H₂⁺ at a bond length of 2 in a spheroidal cavity: a two-sided bound from Temple's inequality, and the terms that raise the lower bound

An electron moves around two fixed nuclei on the z axis: A, of charge 1, at z = −1, and B, of charge 1, at z = 1. Its distances are a from A and b from B. A hard wall confines it to a + b ≤ 10. E is the ground-state energy. In atomic units, without the constant Coulomb energy between A and B,
  H = −∇²/2 + V, with V = −1/a − 1/b.
The task is to bound E from both sides, without a basis set. Proved bounds are rounded outwards at each step, starting from unrounded values. The window and the final percentages come from the printed energies, and a number after “at most” is rounded up.

Use the prolate spheroidal coordinates λ = (a + b)/2 and μ = (a − b)/2, and let p = λ² − μ², so that 1 ≤ λ ≤ 5, −1 ≤ μ ≤ 1 and V = −2λ/p. The lowest state is unique and has no nodes, so it is a function of λ and μ that is even in μ. With Δ = ∇²,
  |∇λ|² = (λ² − 1)/p, |∇μ|² = (1 − μ²)/p, ∇λ·∇μ = 0, Δλ = 2λ/p, Δμ = −2μ/p.

Let E₁ be the next level among states of this form, or the start of their continuum if there is none. On these states (H − E)(H − E₁) ≥ 0, as no level lies between. For a trial state with mean ⟨H⟩ < E₁ and variance σ² = ⟨H²⟩ − ⟨H⟩², that gives
  ⟨H⟩ − σ²/(E₁ − ⟨H⟩) ≤ E ≤ ⟨H⟩ (Temple's inequality).
E₁ may be replaced by a proved lower bound that is still above ⟨H⟩, but not by a variational estimate, which is too high. So first bound E₁ from below.

Share the kinetic energy between K = −κ∇²/2 − 1/a − 1/b and L = −η²∇²/2, with κ + η² = 1.
Take K first, without the wall. In every state of this symmetry ⟨1/a⟩ = ⟨1/b⟩, so both nuclei may be put at A. Dropping the condition on parity can then only lower each level. The result is hydrogen-like, with levels −2/(κn²), and among all states with this angular momentum about the axis there is one with n = 1 below those with n = 2. So its two lowest levels are at least K₀ = −2/κ and K₁ = −1/(2κ).
Now take L. The spheroid lies inside a sphere of radius 5, which has lower levels. The kinetic energy's levels are η²j²/50, where for the two lowest of this symmetry j is the first zero of the Bessel function of order 1/2 (j² > 9.86) or 5/2 (j² > 33.21). So its two lowest levels are at least L₀ = 0.1972η² and L₁ = 0.6642η².
By Weyl's inequality, E₁ is at least K₁ + L₀ and at least K₀ + L₁. Scan η from 0 to 0.95 in steps of 0.05. Some of the results, including the best, are:
  η | K₁ + L₀ | K₀ + L₁
  0 | −0.500 | −2.000
  0.3 | −0.532 | −2.139
  0.6 | −0.711 | −2.886
  0.9 | −2.472 | −9.989
The best is η = 0, which proves E₁ ≥ −0.500.

So use E₁ ≥ −0.5. Now take ψ = wP exp(−S), where w = 5 − λ vanishes on the wall. For any function g,
  H(g exp(−S)) = (Wg + ∇S·∇g − Δg/2) exp(−S), with W = V + ΔS/2 − |∇S|²/2.
The variance is the mean square of Hψ/ψ − ⟨H⟩, the deviation of the local energy. Each round shows how much of it lies in a few regions, but chooses its term by scanning a fixed list of 11 terms for P and 3 for S, with S limited to three terms in all. A constant in a denominator is tried at two values, and the better is used. Terms are ranked by the lower bound that they give. The best term, one of the next four, the one with the lowest ⟨H⟩ and a few drawn at random are shortlisted and optimized more thoroughly, and the best of them is kept. A large variational calculation, which is no part of the proof, is done first to set the regions and the constants, to measure gains and to judge when to stop.
The tables below are only computed. Those of the shortlists use unrounded values, and leave out near-ties with the best. For each state that is kept, P is optimized again after S is rounded, and ⟨H⟩ and σ² are enclosed by quadrature with rigorous error bounds.

Start with S = 1.2λ and P = 1.
Then ⟨H⟩ ≈ −1.0694 and σ² ≤ 0.0985. Temple's correction is at most 0.0985/0.569 ≤ 0.174, which proves −1.244 ≤ E ≤ −1.069.

Round 1. Of four regions, which may overlap, those with the most variance are:
  region | probability | share of σ² | mean deviation there
  min(a, b) < 0.44 | 7% | 53% | −0.54
  λ < 1.07 | 9% | 40% | 0.20
  μ² < 0.0069 | 10% | 7% | 0.19
With all the parameters optimized again for each shortlisted term:
  term | its coefficient | ⟨H⟩ | σ² | lower bound
  λμ² in P | 0.45 | −1.092655 | 0.0158 | −1.1193
  μ² in S | −0.36 | −1.100926 | 0.00143 | −1.10331
  1/(1 + λ + μ) + 1/(1 + λ − μ) in P | −42 | −1.089149 | 0.0223 | −1.1271
  μ⁶ in P | 0.14 | −1.085325 | 0.0476 | −1.1666
Keep μ² in S. Rounded, S = 1.07λ − 0.355μ² and P = 1.
Then ⟨H⟩ ≈ −1.100843 and σ² ≤ 0.00149. Temple's correction is at most 0.00149/0.600 ≤ 0.00249, which proves −1.10334 ≤ E ≤ −1.10084.

Round 2. Of four regions, which may overlap, those with the most variance are:
  region | probability | share of σ² | mean deviation there
  λ < 1.07 | 7% | 10% | 0.019
  λ > 2.52 | 6% | 70% | −0.08
  μ² < 0.0069 | 8% | 10% | 0.025
With all the parameters optimized again for each shortlisted term:
  term | its coefficient | ⟨H⟩ | σ² | lower bound
  λ³ in P | 0.0038 | −1.101565 | 9.25×10⁻⁴ | −1.10310
  μ² in P | 0.27 | −1.101029 | 0.00106 | −1.10279
  λμ² in P | no gain (meaning under about 1% of what is left to gain)
  1/λ in P | no gain
  λ² in P | 0.0091 | −1.101229 | 0.00122 | −1.10326
  λμ⁴ in P | −0.019 | −1.101013 | 0.00115 | −1.10292
Keep μ² in P, although λ³ in P gives a lower ⟨H⟩. Rounded, S = 1.066λ − 0.13μ² and P = 1 + 0.27μ².
Then ⟨H⟩ ≈ −1.101022 and σ² ≤ 0.00107. Temple's correction is at most 0.00107/0.601 ≤ 0.00179, which proves −1.10282 ≤ E ≤ −1.10102.

Round 3. Of four regions, which may overlap, those with the most variance are:
  region | probability | share of σ² | mean deviation there
  λ < 1.07 | 7% | 1% | 0.014
  λ > 2.52 | 6% | 95% | −0.07
  μ² < 0.0069 | 8% | 6% | 0.003
With all the parameters optimized again for each shortlisted term:
  term | its coefficient | ⟨H⟩ | σ² | lower bound
  λ² in S | −0.015 | −1.101530 | 6.93×10⁻⁴ | −1.10268
  μ⁴ in P | no gain
  1/λ in P | no gain
  λ³ in P | 0.0043 | −1.101663 | 5.40×10⁻⁴ | −1.10256
  1/(3 + λ + μ) + 1/(3 + λ − μ) in P | 0.31 | −1.101197 | 9.47×10⁻⁴ | −1.10277
Keep λ³ in P. Rounded, S = 1.08λ − 0.13μ² and P = 1 + 0.27μ² + 0.004λ³.
Then ⟨H⟩ ≈ −1.1016241 and σ² ≤ 5.70×10⁻⁴. Temple's correction is at most 5.70×10⁻⁴/0.601 ≤ 9.49×10⁻⁴, which proves −1.102574 ≤ E ≤ −1.101624.

Round 4. Of four regions, which may overlap, those with the most variance are:
  region | probability | share of σ² | mean deviation there
  min(a, b) < 0.44 | 8% | 4% | −0.005
  λ > 2.52 | 7% | 86% | −0.022
  μ² < 0.0069 | 8% | 6% | 0.004
With all the parameters optimized again for each shortlisted term:
  term | its coefficient | ⟨H⟩ | σ² | lower bound
  λ² in P | −0.063 | −1.1018730 | 1.60×10⁻⁴ | −1.102139
  λμ⁴ in P | 0.0091 | −1.1016716 | 5.29×10⁻⁴ | −1.102550
  1/λ in P | −0.063 | −1.1016896 | 4.41×10⁻⁴ | −1.102422
  1/(1 + λ) in P | −0.27 | −1.1016394 | 4.98×10⁻⁴ | −1.102467
Keep λ² in P. Rounded, S = 0.98λ − 0.15μ² and P = 1 + 0.24μ² + 0.016λ³ − 0.0639λ².
Then ⟨H⟩ ≈ −1.1018525 and σ² ≤ 1.77×10⁻⁴. Temple's correction is at most 1.77×10⁻⁴/0.601 ≤ 2.95×10⁻⁴, which proves −1.102148 ≤ E ≤ −1.101852.

Round 5. Of four regions, which may overlap, those with the most variance are:
  region | probability | share of σ² | mean deviation there
  min(a, b) < 0.44 | 8% | 4% | 0.0032
  λ > 2.52 | 7% | 65% | −0.008
  μ² < 0.0069 | 8% | 8% | −0.002
With all the parameters optimized again for each shortlisted term:
  term | its coefficient | ⟨H⟩ | σ² | lower bound
  1/λ in P | no gain
  λμ² in P | −0.027 | −1.1018922 | 1.10×10⁻⁴ | −1.102075
  λ in P | 0.049 | −1.1018818 | 1.51×10⁻⁴ | −1.102133
  λ² in S | −0.031 | −1.1018402 | 1.33×10⁻⁴ | −1.102061
  μ⁴ in P | −0.026 | −1.1019002 | 1.06×10⁻⁴ | −1.102077
  λμ⁴ in P | −0.013 | −1.1018962 | 1.15×10⁻⁴ | −1.102087
Keep λ² in S, although μ⁴ in P gives a lower ⟨H⟩. Rounded, S = 1.02λ − 0.15μ² − 0.03λ² and P = 1 + 0.24μ² + 0.014λ³ − 0.0727λ².
Then ⟨H⟩ ≈ −1.1018335 and σ² ≤ 1.40×10⁻⁴. Temple's correction is at most 1.40×10⁻⁴/0.601 ≤ 2.33×10⁻⁴, which proves −1.102067 ≤ E ≤ −1.101833.

Round 6. Of four regions, which may overlap, those with the most variance are:
  region | probability | share of σ² | mean deviation there
  λ < 1.07 | 7% | 4% | 0.0069
  λ > 2.52 | 8% | 36% | 0.004
  μ² < 0.0069 | 8% | 9% | −0.006
With all the parameters optimized again for each shortlisted term:
  term | its coefficient | ⟨H⟩ | σ² | lower bound
  1/(3 + λ + μ) + 1/(3 + λ − μ) in P | −0.43 | −1.10188844 | 4.91×10⁻⁵ | −1.1019699
  μ⁴ in P | −0.026 | −1.10191340 | 1.26×10⁻⁵ | −1.1019343
  λ in P | 0.35 | −1.10189839 | 2.98×10⁻⁵ | −1.1019480
  1/(3 + λ) in P | −1.7 | −1.10188968 | 3.97×10⁻⁵ | −1.1019556
  λμ² in P | −0.037 | −1.10191185 | 1.79×10⁻⁵ | −1.1019416
Keep μ⁴ in P. Rounded, S = 1.02λ − 0.36μ² − 0.043λ² and P = 1 + 0.0394μ² + 0.0135λ³ − 0.0783λ² − 0.026μ⁴.
Then ⟨H⟩ ≈ −1.10191280 and σ² ≤ 1.33×10⁻⁵. Temple's correction is at most 1.33×10⁻⁵/0.601 ≤ 2.22×10⁻⁵, which proves −1.1019350 ≤ E ≤ −1.1019127.

Round 7. Of four regions, which may overlap, those with the most variance are:
  region | probability | share of σ² | mean deviation there
  min(a, b) < 0.44 | 8% | 14% | −0.0017
  λ < 1.07 | 7% | 10% | 0.0025
  λ > 2.52 | 8% | 48% | −0.0023
With all the parameters optimized again for each shortlisted term:
  term | its coefficient | ⟨H⟩ | σ² | lower bound
  μ⁶ in P | 0.0030 | −1.10191357 | 1.12×10⁻⁵ | −1.1019321
  λ in P | 0.36 | −1.10191485 | 2.38×10⁻⁶ | −1.1019188
  1/(3 + λ + μ) + 1/(3 + λ − μ) in P | −0.23 | −1.10191414 | 9.79×10⁻⁶ | −1.1019304
  λμ² in P | −0.0052 | −1.10191343 | 1.24×10⁻⁵ | −1.1019340
Keep λ in P. Rounded, S = 1.26λ − 0.34μ² − 0.084λ² and P = 1 + 0.0757μ² + 0.0234λ³ − 0.194λ² − 0.0334μ⁴ + 0.365λ.
Then ⟨H⟩ ≈ −1.101914598 and σ² ≤ 2.58×10⁻⁶. Temple's correction is at most 2.58×10⁻⁶/0.601 ≤ 4.30×10⁻⁶, which proves −1.10191890 ≤ E ≤ −1.10191459.
In one more round, the computed lower bound comes within the search's tolerance of the large calculation's E, and the search stops without proving it.

The window is 4.3×10⁻⁶ wide. The large variational calculation gives E ≈ −1.10191555 and E₁ ≤ −0.182 (computed). So 78% of the window lies below E, and a better bound on E₁ could cut Temple's correction by at most 35%.